First hole band in a continuum model of twisted bilayer MoSe₂ at 3.7°

Take a moiré period of 5.1 nm and a mass of 0.6 mₑ, rounded so that a wave p = (h, j), in reciprocal vectors 60° apart, costs 129|p|² = 129(h² + hj + j²) meV. Summing over g = (1, 0), (−1, 1), (0, −1), and with illustrative couplings, one valley's holes see −42 Σ cos(g·r + 108°) in layer 1 and −42 Σ cos(g·r − 108°) in layer 2. Tunnelling out of layer 2 multiplies by −24 Σ exp(iq·r), over q = (−1/3, −1/3), (2/3, −1/3), (−1/3, 2/3). Bloch vector k has p = k + G + K in layer 1 and k + G − K in layer 2, with K = (1/3, 1/3). G is any reciprocal vector. With bands E₁(k) ≤ E₂(k) ≤ …, bound the first one's width W and the gap Δ = min E₂ − max E₁, and test whether the band is topological.

Bounds not marked as approximate are rounded outwards (lower ones down, upper ones up), scaled squared distances up and margins down. Percentages and bounds on W and Δ come from the printed numbers.

The potential is at least −123.3 and the tunnelling at most 72 in norm, so H ≥ 129|p|² − 195.3. Using that on the waves beyond a cutoff, in the Schur complement, gives a lower matrix to set against Ritz's. At Γ and ±K, combine each wave with its turns by 120°, which takes (1, 0) to (−1, 1), and by 240°, weighted by 1, ωᵐ and ω²ᵐ, with ω = exp(2πi/3). H conserves this rotation index m, and the waves with |p|² ≤ 1/3 give these small matrices:

k | m | layer: diagonal entry | size of coupling | lowest level ≤ | with more waves
Γ | 0 | 1: 43 − 42 cos 108° ≈ 55.98; 2: 43 − 42 cos 108° ≈ 55.98 | 48 | 7.98 | [4.64, 4.65]
Γ | 1 | 1: 43 − 42 cos 228° ≈ 71.103; 2: 43 − 42 cos 228° ≈ 71.103 | 24 | 47.11 | [25.45, 25.46]
Γ | 2 | 1: 43 − 42 cos 348° ≈ 1.92; 2: 43 − 42 cos 348° ≈ 1.92 | 24 | −22.08 | [−27.07, −27.06]
K | 0 | 1: 43 − 42 cos 108° ≈ 55.98; 2: 0 | 24√3 | −22.12 | [−36.66, −36.65]
K | 1 | 1: 43 − 42 cos 348° ≈ 1.92 | – | 1.92 | [−16.71, −16.70]
K | 2 | 1: 43 − 42 cos 228° ≈ 71.103 | – | 71.11 | [41.42, 41.43]

Inversion with the layers swapped gives −K the levels of K, with the same m. In the whole zone |k| ≤ 1/√3, and one lower matrix serves for all levels below −2 if the omitted waves lie higher:

waves | omitted waves at least | upper − lower for E₁ and E₂ at the corners
24 | 129(√(13/3) − 1/√3)² − 195.3 ≈ 97 | up to about 4.1
42 | 129(√(19/3) − 1/√3)² − 195.3 ≈ 290 | up to about 0.12
72 | 129(√(31/3) − 1/√3)² − 195.3 ≈ 702 | up to about 0.00050

The symmetry k → −k, the rotations and a mirror with complex conjugation leave 1/12 of the zone, a triangle with corners Γ = (0, 0), M = (1/2, 0) and K = (1/3, 1/3). Cut it into cells, and let μ ≤ E₁ be the lower matrix's least eigenvalue. For any point c, μ − 129|k − c|² is concave in k, so its least value at the corners bounds the whole cell. With rounded entries, four triangles give E₁ ≥ −38.61:

corners | μ there | c | 129 × squared distance to c | least difference
Γ, (1/4, 0), (1/6, 1/6) | −27.07, −31.35, −32.45 | (0.13, 0.12) | 6.06, 1.86, 0.68 | −33.21
(1/6, 1/6), (1/3, 1/12), K | −32.45, −34.11, −36.66 | (0.3, 0.26) | 5.03, 3.41, 1.16 | −37.82
(1/4, 0), M, (1/6, 1/6) | −31.35, −34.74, −32.45 | (0.37, 0.07) | 3.58, 1.64, 4.01 | −36.46
(1/3, 1/12), M, K | −34.11, −34.74, −36.66 | (0.4, 0.2) | 3.34, 3.87, 1.72 | −38.61

From above, freeze each cell's lowest state at its centre. Its energy is convex in k, so the corners prove E₁ ≤ −23.83:

corners | frozen state's energy there
Γ, (1/4, 0), (1/12, 1/12) | −23.83, −28.81, −28.39
(1/12, 1/12), (1/4, 0), (1/6, 1/6) | −27.84, −30.11, −31.41
(1/6, 1/6), M, K | −30.06, −31.07, −34.08
(1/4, 0), M, (1/6, 1/6) | −30.25, −32.16, −30.17

E₂ is bounded from below like E₁, after adding to the lower matrix a large multiple of the projector on the centre's lowest state, which has rank one. Conversely, E₁ ≤ −36.655 at K, E₁ ≥ −27.062 at Γ and E₂ ≤ −18.499 at M, so Δ ≤ 8.563 and W ≥ 9.593. The slack is the distance to that, as a share of it. Now bisect the worst cell repeatedly, each half keeping its parent's bound if that is better. Here the corner values and distances aren't rounded.

triangles, at most | min E₁ ≥ | max E₁ ≤ | min E₂ ≥ | W ≤ | slack | time
4 | −38.48 | −23.83 | −22.08 | 14.65 | 53% | 0.2 s
16 | −36.671 | −27.060 | −18.657 | 9.611 | 0.19% | 0.8 s
64 | −36.671 | −27.060 | −18.500 | 9.611 | 0.19% | 1.9 s

So 9.593 ≤ W ≤ 9.611 and 8.560 ≤ Δ ≤ 8.563 meV. The band is isolated, with Δ/W ≥ 0.89, and has m = 2, 0 and 0 at Γ, K and −K. Up to sign, their sum is the Chern number modulo 3, so it isn't zero.

As the bias (half of which is added to layer 1, and half taken from the last layer) varies from its 0 meV, these are the lowest state's m and the least margin by which it lies below the next:

bias | Γ | K | −K
0 | 2, by 23 | 0, by 19 | 0, by 19
5 | 2, by 24 | 0, by 24 | 0, by 15
15 | 2, by 27 | 0, by 32 | 0, by 7.7
40 | 2, by 38 | 0, by 54 | 1, by 10
80 | 2, by 45 | 0, by 89 | 1, by 32

So bands 1 and 2 touch at −K between 15 and 40.